Bounds on the lowest ²B₁ and ⁴A₂ levels of He₂H₃⁴⁺ (square pyramid, R = 1.5 bohr)

Three electrons move in the continuum around fixed nuclei: H(1) is the apex of a square pyramid with every edge R, and He(1), H(2), He(2) and H(3) go round its base, where R = 1.5. In atomic units Ĥ = h₁ + h₂ + h₃ + 1/r₁₂ + 1/r₁₃ + 1/r₂₃, with h = −∇²/2 − 1/r_H(1) − 2/r_He(1) − 1/r_H(2) − 2/r_He(2) − 1/r_H(3). Energies omit the nuclear repulsion, 2·1/1.5 + 6·2/1.5 + 1/2.1213 + 4/2.1213 ≈ 11.690. The point group is C2v, with H(1) at (0, 0, 0.91), He(1) at (1.06, 0, −0.15) and H(2) at (0, 1.06, −0.15) and the others placed by symmetry. In each of the sectors ²B₁ (transforming like x) and ⁴A₂ (transforming like xy), the levels are E₀ ≤ E₁ ≤ …, with each multiplet counted once. Enclose E₀.

Bounds are rounded outwards (lower ones and ρ down, upper ones up). Percentage gaps come from the printed numbers.

The simplest bound unites the centres. With the hydrogen-like g_A = −∇²/2 − 7/r_A, h = (1/7)g_H(1) + (2/7)g_He(1) + (1/7)g_H(2) + (2/7)g_He(2) + (1/7)g_H(3), so dropping the repulsion and filling each g's shells gives at least −55.125 for doublets (1s² 2s) and −36.75 for quartets (1s 2s 2p). The states of h below −1.11 are counted by the eigenvalues above 1 of its Birman–Schwinger kernel. Expanding that in 1925 Sturmians, with a bound on the rest, shows that eigenvalue number 30 is at most 0.983, so there are only 29: 12×a₁ + 7×b₁ + 7×b₂ + 3×a₂. Gaussian orbitals |i⟩ approximate those, and 3×b₁ + 3×b₂ + 4×a₁ + a₂ more allow for correlation. Bounds on their residuals prove h ≥ Σ eᵢ|i⟩⟨i| − 1.11(1 − P), where P projects on all 40. These are the main ones used below, with their radius about the centre of charge, their mean inverse distance from each kind of centre (which shows where they sit) and their e:

orbital | √⟨r²⟩ | ⟨1/r_H(1)⟩ | ⟨1/r_He(1)⟩ | ⟨1/r_H(2)⟩ | e
1a₁ | 1.08 | 0.88 | 1.11 | 0.81 | −5.420
1b₁ | 1.27 | 0.68 | 1.36 | 0.67 | −4.743
1b₂ | 1.39 | 0.69 | 0.67 | 1.03 | −3.718
2a₁ | 1.37 | 1.30 | 0.82 | 0.65 | −3.624
3a₁ | 1.5 | 0.62 | 0.86 | 0.84 | −3.197
2b₁ | 1.9 | 0.66 | 0.63 | 0.52 | −2.415
2b₂ | 2.0 | 0.61 | 0.50 | 0.58 | −2.220
3b₂ | 2.8 | 0.42 | 0.42 | 0.51 | −1.916

Without repulsion a configuration has its bare energy, the sum of its e. Bazley's projection restores part of the repulsion: by Cauchy–Schwarz, 1/r₁₂ is at least the operator that is (Q r₁₂ Q)⁻¹ on a set Q of orbital pairs and 0 elsewhere. One use of it is to split Ĥ into pairs, as half the sum of hᵢ + hⱼ + 2/rᵢⱼ. Each term is then above −9.066 (³B₁) as a triplet and −9.341 (¹A₁) as a singlet. That gives (3/4)(−9.066 − 9.341) ≥ −13.806 for doublets, which have on average 3/2 pairs of each kind, and (3/2)(−9.066) ≥ −13.599 for quartets, whose three pairs are all triplets. With the three projected repulsions kept together, a state with an electron outside P is only known to lie above the other two electrons' bound plus that electron's −1.11. That is a ceiling on the bounds, at −10.031 − 1.11 = −11.141 for doublets and −9.603 − 1.11 = −10.713 for quartets. With all pairs in Q, the sectors with the lowest bounds are:

sector | lowest configuration | bare | configurations | E₀ ≥
²B₁ | (1a₁)² 1b₁ | −5.420 − 5.420 − 4.743 = −15.583 | 5330 | −13.394
²A₁ | 1a₁ (1b₁)² | −5.420 − 4.743 − 4.743 = −14.906 | 5616 | −12.757
²B₂ | (1a₁)² 1b₂ | −5.420 − 5.420 − 3.718 = −14.558 | 5330 | −12.490
²A₂ | 1a₁ 1b₁ 1b₂ | −5.420 − 4.743 − 3.718 = −13.881 | 5044 | −12.004
⁴A₂ | 1a₁ 1b₁ 1b₂ | −5.420 − 4.743 − 3.718 = −13.881 | 2444 | −12.122
⁴B₁ | 1a₁ 1b₁ 2a₁ | −5.420 − 4.743 − 3.624 = −13.787 | 2470 | −12.033
⁴B₂ | 1a₁ 1b₂ 2a₁ | −5.420 − 3.718 − 3.624 = −12.762 | 2470 | −11.056
⁴A₁ | 1a₁ 1b₁ 2b₁ | −5.420 − 4.743 − 2.415 = −12.578 | 2496 | −11.016

The next bare energies in ²B₁ are 1a₁ 1b₁ 2a₁ at −13.787, 1a₁ 1b₁ 3a₁ at −13.360 and (1a₁)² 2b₁ at −13.255. The next bare energies in ⁴A₂ are 1a₁ 1b₁ 2b₂ at −12.383, 1b₁ 1b₂ 2a₁ at −12.085 and 1a₁ 1b₁ 3b₂ at −12.079. With Q limited to pairs of the lowest orbitals (53 s in all), the ceiling and the first two levels' bounds are:

orbitals | ²B₁ ceiling | E₀ ≥ | E₁ ≥ | ⁴A₂ ceiling | E₀ ≥ | E₁ ≥
2 | −11.208 | −13.580 | −13.269 | −10.754 | −13.363 | −12.087
3 | −11.201 | −13.573 | −13.269 | −10.754 | −12.248 | −11.865
4 | −11.195 | −13.551 | −12.838 | −10.750 | −12.244 | −11.861
6 | −11.174 | −13.500 | −12.480 | −10.733 | −12.217 | −11.844
9 | −11.172 | −13.488 | −12.203 | −10.731 | −12.189 | −11.842
13 | −11.167 | −13.470 | −11.926 | −10.727 | −12.171 | −11.247
29 | −11.160 | −13.450 | −11.902 | −10.722 | −12.155 | −10.919
34 | −11.150 | −13.425 | −11.883 | −10.718 | −12.138 | −10.913
40 | −11.141 | −13.394 | −11.853 | −10.713 | −12.122 | −10.902

For a normalized ψ of K symmetrized correlated Gaussians, λ = ⟨Ĥ⟩ is an upper bound and r = (Ĥ − λ)ψ is the residual. If λ < ρ ≤ E₁, then (Ĥ − E₀)(Ĥ − ρ) ≥ 0, which gives Temple's E₀ ≥ λ − ‖r‖²/(ρ − λ). Even with half its kinetic energy, h is certified to stay above −7.9. So with T the electrons' kinetic energy and any s > 0, Ĥ + c ≥ (T + s)/2 for c = 23.7 + s/2. Dividing the product by Ĥ + c discounts the residual's short wavelengths, and gives the weighted bound E₀ ≥ λ − μ(ρ + c)/(ρ − λ) for a certified μ ≥ 2⟨r|(T + s)⁻¹|r⟩. Both norms are rounded up far enough to cover the rounding of λ.

²B₁ has ρ = −11.853, s = 5 and c = 26.2:

K | λ | ‖r‖² | μ | Temple's bound | weighted bound | seconds
2 | −13.075 | 10.9 | 0.343 | −22.00 | −17.103 | 0.2
4 | −13.208 | 8.09 | 0.170 | −19.18 | −15.008 | 0.4
8 | −13.263 | 7.29 | 0.101 | −18.44 | −14.291 | 0.8
16 | −13.300 | 3.86 | 0.0366 | −15.97 | −13.663 | 2.4
32 | −13.315 | 2.66 | 0.0137 | −15.14 | −13.450 | 8.6
64 | −13.3206 | 1.46 | 0.00416 | −14.316 | −13.3613 | 30
128 | −13.3221 | 0.871 | 0.00114 | −13.915 | −13.3333 | 120

In the last row ρ − λ = 1.4691, so the weighted bound subtracts 0.00114·14.347/1.4691 ≤ 0.0112.

⁴A₂ has ρ = −10.902, s = 5 and c = 26.2:

K | λ | ‖r‖² | μ | Temple's bound | weighted bound | seconds
2 | −11.912 | 9.14 | 0.251 | −20.97 | −15.714 | 0.1
4 | −12.019 | 6.41 | 0.108 | −17.76 | −13.499 | 0.4
8 | −12.060 | 4.57 | 0.0528 | −16.01 | −12.758 | 0.9
16 | −12.082 | 3.00 | 0.0211 | −14.63 | −12.356 | 2.6
32 | −12.0914 | 1.75 | 0.00743 | −13.57 | −12.1870 | 11
64 | −12.0942 | 1.12 | 0.00211 | −13.034 | −12.1213 | 39
128 | −12.09503 | 0.667 | 0.000640 | −12.655 | −12.10324 | 150

In the last row ρ − λ = 1.19303, so the weighted bound subtracts 0.000640·15.298/1.19303 ≤ 0.00821.

Here are the lower bounds together. In brackets is each one's gap to the best upper bound, relative to the ionization energy (the ion's ground energy, from a separate trial function, less this level's upper bound: −10.005 + 13.322 = 3.317 for ²B₁) and the mean electron repulsion (1.709 for ⁴A₂).

method | ²B₁ | ⁴A₂
united centres | −55.125 (1260%) | −36.75 (1443%)
bare | −15.583 (68%) | −13.881 (105%)
pairs | −13.806 (15%) | −13.599 (88%)
Bazley, 40 orbitals | −13.394 (2.2%) | −12.122 (1.6%)
Temple | −13.915 (18%) | −12.655 (33%)
weighted | −13.3333 (0.34%) | −12.10324 (0.48%)
E₀ ∈ | [−13.3333, −13.3221] | [−12.10324, −12.09503]

⁴A₂ − ²B₁ is in [1.21886, 1.23827], and the first row whose bound on ⁴A₂ proves that order is "Bazley, 40 orbitals". Adding at least 11.690 for the centres puts ²B₁ above −1.644, at least 3.203 above separated ground-state He + He⁺ + H⁺ + H⁺ + H⁺ (at most −(2 − 5/16)² − 2 ≤ −4.847, by a screened 1s² trial function). Adding at least 11.690 for the centres puts ⁴A₂ above −0.414, at least 4.086 above separated ground-state He⁺ + He⁺ + H + H⁺ + H⁺ (−2 − 2 − 1/2 = −4.5). The lowest doublet is ²B₁, as the same methods give ²A₁ ≥ −12.757, ²B₂ ≥ −12.490 and ²A₂ ≥ −12.004. The lowest quartet is ⁴A₂, as the same methods give ⁴B₁ ≥ −12.033, ⁴B₂ ≥ −11.056 and ⁴A₁ ≥ −11.016. The last trial functions have these means, which are not bounds (Σ runs over the electrons or their pairs, and equivalent centres are averaged):

state | kinetic energy | r₁₂ | Σ1/rᵢⱼ | Σ1/r_H(1) | Σ1/r_He(1) | Σ1/r_H(2)
²B₁ | 5.212 | 1.76 | 2.113 | 2.397 | 3.437 | 2.250
⁴A₂ | 5.541 | 1.97 | 1.709 | 2.163 | 3.085 | 2.422